Hydrogen in a lens-shaped cavity

Hard paraboloids keep an electron to r + z < 1 and r − z < 2, with H = −½∇² − 1/r, in atomic units. Enclose E, the lowest level with L_z = 1, in the 3D continuum.

Bounds are rounded outwards (lower ones down, upper ones up), as are the least and greatest ratios before they are added. Gaps come from the printed numbers.

The cavity runs from z = −1 to 0.5, so the free atom gives E ≥ −0.125. The ball of radius 0.5 about the nucleus fits inside, so a local-energy bound in it gives E ≤ 36.66. The ball of radius 1.5 contains the cavity, so a local-energy bound in it gives E ≥ 3.2310.

With ξ = r + z, η = r − z and ψ = (x + iy) f(ξ)g(η), r(H − ε)ψ/ψ = α(ξ) + β(η) − 1, where
  αf = −ξf″ − 2f′ − ½εξf,
  βg = −ηg″ − 2g′ − ½εηg.
For positive f and g that vanish at the wall, min α + min β ≥ 1 proves E ≥ ε, and max α + max β ≤ 1 proves E ≤ ε, since (H − ε)ψ/ψ then has one sign (Barta). Put ξ = t in f and η = 2t in g, with derivatives in t from now on. When a quotient's numerator and denominator are expanded in t^j(1 − t)^(n − j), it is a weighted mean of the ratios of their coefficients.

At ε = 7:
  αf = −t f″ − 2f′ − 3.5t f, and a finite α needs f″(1) = −2f′(1),
  f = (1 − t)(5 − t − t²) = 5 − 6t + t³,
  α = (12 − 5.5t + 3.5t² + 3.5t³)/(5 − t − t²),
  with ratios 12/5 ≈ 2.400, 30.5/14 ≈ 2.179, 28.5/12 ≈ 2.375, 13.5/3 ≈ 4.500.
  βg = −½t g″ − g′ − 7t g, and a finite β needs g″(1) = −2g′(1),
  g = (1 − t)(2 + 4t − t² − 3t³ + t⁴) = 2 + 2t − 5t² − 2t³ + 4t⁴ − t⁵,
  β = (−2 − t − 3t² − 8t³ + 21t⁴ − 7t⁵)/(2 + 4t − t² − 3t³ + t⁴),
  with ratios −2/2 ≈ −1.000, −11/14 ≈ −0.786, −27/35 ≈ −0.771, −43/38 ≈ −1.132, −18/18 ≈ −1.000, 0/3 ≈ 0.000.
Since 2.17 − 1.14 > 1, E ≥ 7.

At ε = 9:
  αf = −t f″ − 2f′ − 4.5t f,
  f = (1 − t)(5 − 3t² + t³) = 5 − 5t − 3t² + 4t³ − t⁴,
  α = (10 + 5.5t − 20t² + 13.5t³ − 4.5t⁴)/(5 − 3t² + t³),
  with ratios 10/5 ≈ 2.000, 45.5/20 ≈ 2.275, 56.5/27 ≈ 2.093, 30/15 ≈ 2.000, 4.5/3 ≈ 1.500.
  βg = −½t g″ − g′ − 9t g,
  g = (1 − t)(1 + 3t − 3t³ + t⁴) = 1 + 2t − 3t² − 3t³ + 4t⁴ − t⁵,
  β = (−2 − 2t − 2t² − 15t³ + 27t⁴ − 9t⁵)/(1 + 3t − 3t³ + t⁴),
  with ratios −2/1 ≈ −2.000, −12/8 ≈ −1.500, −30/22 ≈ −1.364, −53/25 ≈ −2.120, −27/12 ≈ −2.250, −3/2 ≈ −1.500.
Since 2.28 − 1.36 < 1, E ≤ 9.

Polynomials fitted to flatten α and β do better, and are checked exactly. Numerical solutions guide the fits and each ε. The ranges are taken at ε ≈ E, and gaps are relative to the rise 8.04 above the free level. Degree 2 gave no enclosure.
degree | range of α | range of β | lower | upper | relative gap | seconds
3 | 0.78 | 0.74 | 6.9 | 10.3 | 0.42 | 0.2
4 | 0.028 | 0.72 | 7.3 | 8.7 | 0.17 | 0.2
6 | 1.8e-4 | 0.025 | 7.899 | 7.941 | 0.0052 | 0.1
8 | 3.6e-7 | 4.3e-4 | 7.91948 | 7.92019 | 8.8e-5 | 0.2
11 | 5.4e-10 | 3.3e-7 | 7.91983370 | 7.91983424 | 6.7e-8 | 0.2
15 | 7.5e-15 | 1.1e-11 | 7.919833967655 | 7.919833967676 | 2.6e-12 | 0.3
α and β approach the separation constants 2.290 and −1.290 (uncertified).

Varying the limit on r + z:
limit on r + z | lower | upper
0.7 | 11.28474 | 11.28475
0.9 | 8.81633 | 8.81634
1 | 7.91983 | 7.91984
1.4 | 5.53409 | 5.53410